Supersymmetric fermions on a graph of six sites and six bonds

Spinless fermions may not occupy both ends of a bond, and the bonds are 1–2, 2–3, 3–4, 3–5, 4–5, 5–6. Pᵢ projects on the states with all neighbours of i empty, and H = Σᵢ λᵢ²Pᵢ + Σ λᵢλⱼ(Pᵢc†ᵢcⱼPⱼ + h.c.), the second sum over bonds. Find the lowest eigenvalue E₀, and the particle numbers N at which it occurs, for
  (a) λ = (1, 1, 1, 1, 1, 1)
  (b) λ = (2, 2, 1, 2, 1, 2)
  (c) λ = (1, 1, 1, 2, 1, 1)
  (d) λ = (1, 1, 2, 2, 1, 1)

(a) Q = Σ λᵢcᵢPᵢ has Q² = 0 and QQ† + Q†Q = H. So H ≥ 0, and Q pairs every state of positive energy with one of the other parity. Counting configurations by N gives Witten's index 1 − 6 + 9 − 3 = 1, so E₀ = 0. With kets listing the occupied sites, created in ascending order, Q|i⟩ = λᵢ|∅⟩ and
  Q|13⟩ = −|1⟩ + |3⟩; Q|14⟩ = −|1⟩ + |4⟩; Q|15⟩ = −|1⟩ + |5⟩; Q|16⟩ = −|1⟩ + |6⟩; Q|24⟩ = −|2⟩ + |4⟩; Q|25⟩ = −|2⟩ + |5⟩; Q|26⟩ = −|2⟩ + |6⟩; Q|36⟩ = −|3⟩ + |6⟩; Q|46⟩ = −|4⟩ + |6⟩
  Q|136⟩ = |13⟩ − |16⟩ + |36⟩; Q|146⟩ = |14⟩ − |16⟩ + |46⟩; Q|246⟩ = |24⟩ − |26⟩ + |46⟩
On N = 1 to 3, Q has the ranks 1, 5, 3, whatever the λ, as rescaling each ket by the product of its λᵢ shows. A sector has as many zero-energy states as configurations, minus the ranks of Q into it and out of it. At N = 2 the number of zero-energy states is 9 − 5 − 3 = 1, namely −4|13⟩ − 9|14⟩ + 21|15⟩ − 8|16⟩ + 10|24⟩ − 21|25⟩ + 11|26⟩ − 4|36⟩ + |46⟩. On that state Q gives the coefficients 4 + 9 − 21 + 8 on |1⟩, −10 + 21 − 11 on |2⟩, −4 + 4 on |3⟩, −9 + 10 − 1 on |4⟩, 21 − 21 on |5⟩, −8 + 11 − 4 + 1 on |6⟩, and Q† gives −4 + 8 − 4 on |136⟩, −9 + 8 + 1 on |146⟩, 10 − 11 + 1 on |246⟩. All these sums vanish. So E₀ = 0, and it occurs only at N = 2.

(b) Now
  Q|13⟩ = −|1⟩ + 2|3⟩; Q|14⟩ = −2|1⟩ + 2|4⟩; Q|15⟩ = −|1⟩ + 2|5⟩; Q|16⟩ = −2|1⟩ + 2|6⟩; Q|24⟩ = −2|2⟩ + 2|4⟩; Q|25⟩ = −|2⟩ + 2|5⟩; Q|26⟩ = −2|2⟩ + 2|6⟩; Q|36⟩ = −2|3⟩ + |6⟩; Q|46⟩ = −2|4⟩ + 2|6⟩
  Q|136⟩ = 2|13⟩ − |16⟩ + 2|36⟩; Q|146⟩ = 2|14⟩ − 2|16⟩ + 2|46⟩; Q|246⟩ = 2|24⟩ − 2|26⟩ + 2|46⟩
On N = 1 to 3, Q has the ranks 1, 5, 3. At N = 2 the number of zero-energy states is 9 − 5 − 3 = 1, namely −8|13⟩ − 33|14⟩ + 138|15⟩ − 32|16⟩ + 34|24⟩ − 138|25⟩ + 35|26⟩ − 8|36⟩ + |46⟩. On that state Q gives the coefficients 8 + 66 − 138 + 64 on |1⟩, −68 + 138 − 70 on |2⟩, −16 + 16 on |3⟩, −66 + 68 − 2 on |4⟩, 276 − 276 on |5⟩, −64 + 70 − 8 + 2 on |6⟩, and Q† gives −16 + 32 − 16 on |136⟩, −66 + 64 + 2 on |146⟩, 68 − 70 + 2 on |246⟩. All these sums vanish. So E₀ = 0, and it occurs only at N = 2.

(c) Now
  Q|13⟩ = −|1⟩ + |3⟩; Q|14⟩ = −2|1⟩ + |4⟩; Q|15⟩ = −|1⟩ + |5⟩; Q|16⟩ = −|1⟩ + |6⟩; Q|24⟩ = −2|2⟩ + |4⟩; Q|25⟩ = −|2⟩ + |5⟩; Q|26⟩ = −|2⟩ + |6⟩; Q|36⟩ = −|3⟩ + |6⟩; Q|46⟩ = −|4⟩ + 2|6⟩
  Q|136⟩ = |13⟩ − |16⟩ + |36⟩; Q|146⟩ = |14⟩ − 2|16⟩ + |46⟩; Q|246⟩ = |24⟩ − 2|26⟩ + |46⟩
On N = 1 to 3, Q has the ranks 1, 5, 3. At N = 2 the number of zero-energy states is 9 − 5 − 3 = 1, namely −7|13⟩ − 30|14⟩ + 81|15⟩ − 14|16⟩ + 32|24⟩ − 81|25⟩ + 17|26⟩ − 7|36⟩ + 2|46⟩. On that state Q gives the coefficients 7 + 60 − 81 + 14 on |1⟩, −64 + 81 − 17 on |2⟩, −7 + 7 on |3⟩, −30 + 32 − 2 on |4⟩, 81 − 81 on |5⟩, −14 + 17 − 7 + 4 on |6⟩, and Q† gives −7 + 14 − 7 on |136⟩, −30 + 28 + 2 on |146⟩, 32 − 34 + 2 on |246⟩. All these sums vanish. So E₀ = 0, and it occurs only at N = 2.

(d) Now
  Q|13⟩ = −2|1⟩ + |3⟩; Q|14⟩ = −2|1⟩ + |4⟩; Q|15⟩ = −|1⟩ + |5⟩; Q|16⟩ = −|1⟩ + |6⟩; Q|24⟩ = −2|2⟩ + |4⟩; Q|25⟩ = −|2⟩ + |5⟩; Q|26⟩ = −|2⟩ + |6⟩; Q|36⟩ = −|3⟩ + 2|6⟩; Q|46⟩ = −|4⟩ + 2|6⟩
  Q|136⟩ = |13⟩ − 2|16⟩ + |36⟩; Q|146⟩ = |14⟩ − 2|16⟩ + |46⟩; Q|246⟩ = |24⟩ − 2|26⟩ + |46⟩
On N = 1 to 3, Q has the ranks 1, 5, 3. At N = 2 the number of zero-energy states is 9 − 5 − 3 = 1, namely −7|13⟩ − 18|14⟩ + 57|15⟩ − 7|16⟩ + 22|24⟩ − 57|25⟩ + 13|26⟩ − 7|36⟩ + 4|46⟩. On that state Q gives the coefficients 14 + 36 − 57 + 7 on |1⟩, −44 + 57 − 13 on |2⟩, −7 + 7 on |3⟩, −18 + 22 − 4 on |4⟩, 57 − 57 on |5⟩, −7 + 13 − 14 + 8 on |6⟩, and Q† gives −7 + 14 − 7 on |136⟩, −18 + 14 + 4 on |146⟩, 22 − 26 + 4 on |246⟩. All these sums vanish. So E₀ = 0, and it occurs only at N = 2.